The low levels of HeH₃⁴⁺ as a centred triangle

Nucleus 1 (charge 2) is at (0,0,0); nuclei 2–4 (charge 1) are at height z = 0, 2 from the z axis, at azimuths 0°, 120° and 240°. They are held fixed. An electron in ℝ³, at distances r₁, …, r₄ from them, has H = −½Δ − 2/r₁ − 1/r₂ − 1/r₃ − 1/r₄ in atomic units. Which levels lie below −1.28, and in what order?

Bounds are rounded outwards (lower ones down, upper ones up). Gaps come from the printed bounds.

The point group D₃h makes the sites within {2–4} equivalent. Its 6 symmetry sectors are named here by a function that belongs to each, about the centroid, (s) being the invariant one and φ the azimuth; (x,y) and (xz) are 2-fold. The second level of (s) is called 2(s). One s orbital on each of the 4 sites spans 2×(s) and (x,y), and the 12 p orbitals span (s), 3×(x,y), 2×(z), (xz) and (sin 3φ).

The table gives the distances Rᵢⱼ and, from their unrounded values, the potential of the other charges Zⱼ and ⟨H⟩ (rounded up) in each nucleus's own 1s orbital.
site | to 1 | to 2 | to 3 | to 4 | Σ Zⱼ/Rᵢⱼ | 1s energy
1 | 0 | 2 | 2 | 2 | 1.50 | −3.49
2 | 2 | 0 | 3.46 | 3.46 | 1.58 | −2.01

By Birman–Schwinger, the levels below −(1.6)²/2 are as many as the eigenvalues above 1.6 of Σ ZᵢPᵢₙ/n, where Zᵢ is site i's charge and Pᵢₙ projects on its shell n of Sturmians (hydrogen orbitals with exponent 1.6) in the inner product of −½Δ + 1.28. Past shell N, replacing 1/n by 0 can only lower that count, and by 1/(N+1) only raise it. The larger count is finite once 5/(N+1) < 1.6, from N = 3 on. Interval arithmetic gives these numbers of levels in each sector, and of states in all:
N | (s) | (x,y) | (z) | others | states | time
2 | ≥1 | ≥0 | ≥0 | ≥0 | ≥1 | 10 ms
3 | 1–3 | 1–2 | 1 | 0 | 4–8 | 50 ms
4 | 2–3 | 1–2 | 1 | 0 | 5–8 | 50 ms
6 | 2 | 2 | 1 | 0 | 7 | 70 ms
So exactly 7 states, not counting spin, lie below −1.28.

Moving the exponent from 1.6 until a count changes encloses each level E.
level | N=4 (0.1 s) | N=8 (0.2 s) | N=16 (4.1 s) | functions | last gap/(−E)
1(s) | [−3.69, −3.20] | [−3.536, −3.456] | [−3.510, −3.495] | 618 | 0.4%
2(s) | [−2.06, −1.48] | [−1.896, −1.831] | [−1.875, −1.863] | 618 | 0.6%
1(x,y) | [−2.12, −1.81] | [−2.055, −2.033] | [−2.0476, −2.0445] | 1086 | 0.2%
2(x,y) | [−1.43, −1.02] | [−1.338, −1.317] | [−1.3315, −1.3293] | 1086 | 0.2%
1(z) | [−1.71, −1.56] | [−1.6823, −1.6769] | [−1.68107, −1.68069] | 519 | 0.02%
Of 8 pairs of levels in different sectors, these columns order 6, 8 and 8. N = 16 proves 1(s) < 1(x,y) < 2(s) < 1(z) < 2(x,y).

The first excitation, to 1(x,y), costs between 1.44 and 1.47.

With all lengths times 2, N = 16 gives 1(s) in [−2.772, −2.719], 1(x,y) in [−1.3636, −1.3564], 2(s) in [−1.359, −1.343], 1(z) in [−1.1929, −1.1910] and 2(x,y) in [−1.1186, −1.1088]. These enclosures don't show that any pair changes order.